Random springs in a harmonic dimerized chain: the zero-point energy

Atoms of mass 1 on the infinite dimerized chain (odd and even bonds alternate) have one displacement x each. A site has 1 odd bond and 1 even bond. A bond costs ½K(x_i − x_j)², with K = 1 (odd) and 2 (even). Independently, with probability 1/5, each odd bond has its stiffness multiplied by 9.
Bound the quantum ground-state energy per atom, e, with ħ = 1.

Bounds and ranges, including those in percent, are rounded outwards (lower ends down, upper ends up). Gaps and other percentages come from the printed bounds.

Let ξ = 1 or 9 be the factor on an odd bond's stiffness, so that ξ_k = ⟨ξᵏ⟩ = 2.6, 17, 146.6, 1313. With D the force-constant matrix in mass-weighted coordinates, e = ½ tr √D per atom. This is 0.771208 to 0.771264 if every ξ = 1, and 1.427010 to 1.427097 if every ξ = 9. It is jointly concave in the ξ's and, as a trace norm, jointly convex in their square roots. By Jensen's inequality, the uniform crystal with ξ = 2.6 gives e ≤ 0.96396, and that with ξ = 1.96 = ⟨√ξ⟩² gives e ≥ 0.89575. Raising one ξ lowers D^(−1/2), and with it the slope of e in any other, so e is also concave in the probability. Two pure domains thus give e ≥ 4/5 × 0.771208 + 1/5 × 1.427010 ≥ 0.90236.

At most μ₀ = 1 mode per atom can have ω > 0. The moments μ_k = tr Dᵏ per atom are sums over closed walks on the springs. Staying on one has the weight K(1/m_i + 1/m_j), and stepping to another at the same atom ±K/m. Using one odd bond j times brings a factor ξ_j:
μ₁ = 2 + ξ₁ = 4.6
μ₂ = 8 + 4ξ₁ + 2ξ₂ = 52.4
μ₃ = 32 + 24ξ₁ + 12ξ₂ + 4ξ₃ = 884.8
μ₄ = 128 + 128ξ₁ + 80ξ₂ + 8ξ₁² + 32ξ₃ + 8ξ₄ = 17070.08

Now 2e sums ω over the modes, and μ_k sums ω²ᵏ. By Hölder's inequality, e ≤ ½√(μ₀μ₁) ≤ 1.0724 and e ≥ ½√(μ₁³/μ₂) ≥ 0.6814. Polynomials that are nonnegative for ω ≥ 0 and have no odd power beyond ω, summed over the modes, do better:
(ω − 1.5)²(ω − 4.5)²(ω² + 12ω + 42.75) = ω⁶ − 51.75ω⁴ + 1189.6875ω² − 2916ω + 1947.796875 ≥ 0, so 5832e ≤ 1947.796875μ₀ + 1189.6875μ₁ − 51.75μ₂ + μ₃, or e ≤ 0.9591.
ω(ω − 2)²(ω − 5)²(59ω³ + 826ω² + 3971ω + 6860) = 59ω⁸ − 3522ω⁶ + 68219ω⁴ − 563300ω² + 686000ω ≥ 0, so 1372000e ≥ 563300μ₁ − 68219μ₂ + 3522μ₃ − 59μ₄, or e ≥ 0.8204.

Such polynomials with n double roots need the moments up to μ_2n, and the best roots are Gauss nodes. The moments are exact, from an expansion in the fluctuations of ξ with the listed number of terms.
n | μ_2n/μ_(2n−1) | terms | e ≥ | e ≤ | gap/upper bound | seconds from n − 1 to n
2 | 19.3 | 11 | 0.846 | 0.958 | 12% | 0.002
3 | 20.2 | 23 | 0.870 | 0.921 | 5.5% | 0.002
4 | 20.3 | 40 | 0.884 | 0.917 | 3.6% | 0.002
5 | 20.4 | 68 | 0.8905 | 0.9104 | 2.2% | 0.002
6 | 20.4 | 108 | 0.8931 | 0.9090 | 1.7% | 0.002
8 | 20.5 | 268 | 0.8972 | 0.9061 | 0.98% | 0.003
10 | 20.6 | 612 | 0.8991 | 0.9050 | 0.65% | 0.004
12 | 20.6 | 1360 | 0.9004 | 0.9043 | 0.43% | 0.006
14 | 20.7 | 2912 | 0.90108 | 0.90396 | 0.32% | 0.01
16 | 20.8 | 6160 | 0.90156 | 0.90374 | 0.24% | 0.02
The moments haven't caught up with the lower bound from uniform crystals, and 0.90236 ≤ e ≤ 0.90374.

The random mixture lies at most 0.16% above two pure domains. At other probabilities, with n = 15 or the domains for the lower bound:
probability | μ₁ | μ₂ | e ≥ | e ≤ | excess over domains
0.1 | 3.8 | 33.2 | 0.83678 (domains) | 0.83799 | at most 0.15%
0.25 | 5 | 62 | 0.93515 (domains) | 0.93677 | at most 0.18%
0.5 | 7 | 110 | 1.09910 (domains) | 1.10089 | at most 0.17%
0.75 | 9 | 158 | 1.26305 (domains) | 1.26454 | at most 0.12%
0.9 | 10.2 | 186.8 | 1.36142 (domains) | 1.36248 | at most 0.078%